Handy–Bessis bounds for the double well 0.25 cosh 3x − cosh 2x − 2 cosh x

A particle on the whole line has H = ½p² + V, with V = 0.25 cosh 3x − cosh 2x − 2 cosh x and ħ = m = 1. Bound the lowest level, E₀.

Bounds, including derived ones, are rounded outwards (lower ones down, upper ones up). Widths and widening factors come from the printed numbers.

In z = eˣ the potential is 0.125z³ − 0.5z² − z − z⁻¹ − 0.5z⁻² + 0.125z⁻³, and a prime is d/dx = z d/dz. The lowest state has no node, so μₜ = ∫zᵗψ dx are the moments of a positive measure. For a test function h, (H − E)h = R with
  R = −0.5h″ + (0.125z³ − 0.5z² − z − z⁻¹ − 0.5z⁻² + 0.125z⁻³ − E)h.
At E = E₀, ∫Rψ dx = 0. Taking h = zᵗ for any integer t gives
  0.125μₜ₊₃ − 0.5μₜ₊₂ − μₜ₊₁ − [0.5t² + E]μₜ − μₜ₋₁ − 0.5μₜ₋₂ + 0.125μₜ₋₃ = 0
With μ₀ = 1 and μ₋ₜ = μₜ, in terms of E, μ₁ and μ₂,
  μ₃ = 4E + 8μ₁ + 4μ₂
  μ₄ = 8 + 16E + 40μ₁ + 8Eμ₁ + 23μ₂
  μ₅ = 36 + 96E + 231μ₁ + 32Eμ₁ + 140μ₂ + 8Eμ₂
  μ₆ = 207 + 656E + 32E² + 1536μ₁ + 256Eμ₁ + 896μ₂ + 64Eμ₂
  μ₇ = 1628 + 4512E + 256E² + 10615μ₁ + 2112Eμ₁ + 64E²μ₁ + 6212μ₂ + 504Eμ₂

Their Hankel matrix must be positive, also when weighted by z. Where that fails, some h has R > 0, which the integral above forbids at E₀. At E = −3.8,
  h = z³ − 16z² + 80z − 100 + 80z⁻¹ − 16z⁻² + z⁻³
  h″ = 9z³ − 64z² + 80z + 80z⁻¹ − 64z⁻² + 9z⁻³
  R = 0.125z⁶ − 2.5z⁵ + 17z⁴ − 37.2z³ − 49.8z² + 337.5z − 523.75 + 337.5z⁻¹ − 49.8z⁻² − 37.2z⁻³ + 17z⁻⁴ − 2.5z⁻⁵ + 0.125z⁻⁶
R is positive for z > 0, with minimum 1.8 at z ≈ 0.358 and 2.80. As h > 0 too, the local energy E + R/h exceeds E, and E₀ > −3.8 (Barta).
At E = −3.2,
  h = z⁸ − 54z⁷ + 1240z⁶ − 15660z⁵ + 117200z⁴ − 520470z³ + 1313900z² − 1912600z + 2446800 − 1912600z⁻¹ + 1313900z⁻² − 520470z⁻³ + 117200z⁻⁴ − 15660z⁻⁵ + 1240z⁻⁶ − 54z⁻⁷ + z⁻⁸
  h″ = 64z⁸ − 2646z⁷ + 44640z⁶ − 391500z⁵ + 1875200z⁴ − 4684230z³ + 5255600z² − 1912600z − 1912600z⁻¹ + 5255600z⁻² − 4684230z⁻³ + 1875200z⁻⁴ − 391500z⁻⁵ + 44640z⁻⁶ − 2646z⁻⁷ + 64z⁻⁸
  R = 0.125z¹¹ − 7.25z¹⁰ + 181z⁹ − 2552.3z⁸ + 22389.2z⁷ − 126297.25z⁶ + 451697.625z⁵ − 923081.75z⁴ + 515646z³ + 2486717.5z² − 7529297.5z + 10210942.5 − 7529297.5z⁻¹ + 2486717.5z⁻² + 515646z⁻³ − 923081.75z⁻⁴ + 451697.625z⁻⁵ − 126297.25z⁻⁶ + 22389.2z⁻⁷ − 2552.3z⁻⁸ + 181z⁻⁹ − 7.25z⁻¹⁰ + 0.125z⁻¹¹
R is positive for z > 0, with minimum 85 at z ≈ 0.609 and 1.64. Also h > 0, so E₀ > −3.2.
At E = −2.9,
  h = z⁴ − 22z³ + 174z² − 550z + 588 − 550z⁻¹ + 174z⁻² − 22z⁻³ + z⁻⁴
  h″ = 16z⁴ − 198z³ + 696z² − 550z − 550z⁻¹ + 696z⁻² − 198z⁻³ + 16z⁻⁴
  R = 0.125z⁷ − 3.25z⁶ + 31.75z⁵ − 138.85z⁴ + 208.7z³ + 365.35z² − 1774.125z + 2625.7 − 1774.125z⁻¹ + 365.35z⁻² + 208.7z⁻³ − 138.85z⁻⁴ + 31.75z⁻⁵ − 3.25z⁻⁶ + 0.125z⁻⁷
R is positive for z > 0, with minimum 5.1 at z ≈ 1.00. Here h changes sign at z ≈ 0.173 and 5.78. Kept only where h < 0, so that hR < 0, the test function is a trial state of energy below E, so E₀ < −2.9.
The table has the best bounds found as more moments are used, each with an exactly checked h. Diagonalization guides the search for E. The interval's width is relative to the first excitation energy, E₁ − E₀ ≈ 0.553.

moments | matrix size | E₀ | width | seconds
z⁻³ to z³ | 4 | ≥ −4.61 | — | 0.02
z⁻⁴ to z⁴ | 5 | ≥ −4.61 | — | 0.02
z⁻⁵ to z⁵ | 6 | ≥ −4.27 | — | 0.03
z⁻⁶ to z⁶ | 7 | [−3.60, −2.39] | 2.2 | 0.04
z⁻⁷ to z⁷ | 8 | [−3.60, −2.99] | 1.1 | 0.04
z⁻⁸ to z⁸ | 9 | [−3.30, −2.99] | 0.56 | 0.04
z⁻¹⁰ to z¹⁰ | 11 | [−3.28, −3.156] | 0.22 | 0.06
z⁻¹² to z¹² | 13 | [−3.199, −3.1886] | 0.019 | 0.08
z⁻¹⁴ to z¹⁴ | 15 | [−3.1931, −3.1891] | 0.0072 | 0.1
z⁻¹⁶ to z¹⁶ | 17 | [−3.19200, −3.19170] | 5.4×10⁻⁴ | 0.2

With moments from z⁻¹⁰ to z¹⁰: leaving out the matrix weighted by z widens the interval to [−3.48, −3.155], by a factor of 2.6.

Let E* be the lowest level for V = 0.25 cosh 3x − cosh 2x − cosh x. With test functions h,
  R = −0.5h″ + (0.125z³ − 0.5z² − 0.5z − 0.5z⁻¹ − 0.5z⁻² + 0.125z⁻³ − E)h
  0.125μₜ₊₃ − 0.5μₜ₊₂ − 0.5μₜ₊₁ − [0.5t² + E]μₜ − 0.5μₜ₋₁ − 0.5μₜ₋₂ + 0.125μₜ₋₃ = 0
  μ₃ = 4E + 4μ₁ + 4μ₂
  μ₄ = 4 + 16E + 24μ₁ + 8Eμ₁ + 19μ₂
  μ₅ = 20 + 80E + 115μ₁ + 32Eμ₁ + 108μ₂ + 8Eμ₂
At E = −1.88,
  h = z⁵ − 34z⁴ + 450z³ − 2826z² + 8110z − 8660 + 8110z⁻¹ − 2826z⁻² + 450z⁻³ − 34z⁻⁴ + z⁻⁵
  h″ = 25z⁵ − 544z⁴ + 4050z³ − 11304z² + 8110z + 8110z⁻¹ − 11304z⁻² + 4050z⁻³ − 544z⁻⁴ + 25z⁻⁵
  R = 0.125z⁸ − 4.75z⁷ + 72.75z⁶ − 571.87z⁵ + 2409.33z⁴ − 4887z³ + 1419.995z² + 12297.3z − 21452.3 + 12297.3z⁻¹ + 1419.995z⁻² − 4887z⁻³ + 2409.33z⁻⁴ − 571.87z⁻⁵ + 72.75z⁻⁶ − 4.75z⁻⁷ + 0.125z⁻⁸
R is positive for z > 0, with minimum 7.7 at z ≈ 0.371 and 2.70. Also h > 0, so E* > −1.88.
At E = −1.78,
  h = z⁶ − 60z⁵ + 1400z⁴ − 15900z³ + 92000z² − 251600z + 271000 − 251600z⁻¹ + 92000z⁻² − 15900z⁻³ + 1400z⁻⁴ − 60z⁻⁵ + z⁻⁶
  h″ = 36z⁶ − 1500z⁵ + 22400z⁴ − 143100z³ + 368000z² − 251600z − 251600z⁻¹ + 368000z⁻² − 143100z⁻³ + 22400z⁻⁴ − 1500z⁻⁵ + 36z⁻⁶
  R = 0.125z⁹ − 8z⁸ + 204.5z⁷ − 2673.72z⁶ + 19392.7z⁵ − 78178.5z⁴ + 156253.125z³ − 54147.5z² − 358123z + 638005 − 358123z⁻¹ − 54147.5z⁻² + 156253.125z⁻³ − 78178.5z⁻⁴ + 19392.7z⁻⁵ − 2673.72z⁻⁶ + 204.5z⁻⁷ − 8z⁻⁸ + 0.125z⁻⁹
R is positive for z > 0, with minimum 320 at z ≈ 0.556 and 1.80. Here h changes sign at z ≈ 0.145 and 6.88, so E* < −1.78.
Moments from z⁻¹⁶ to z¹⁶ put E* in [−1.832313, −1.83215], and E* − E₀ in [1.359387, 1.359850].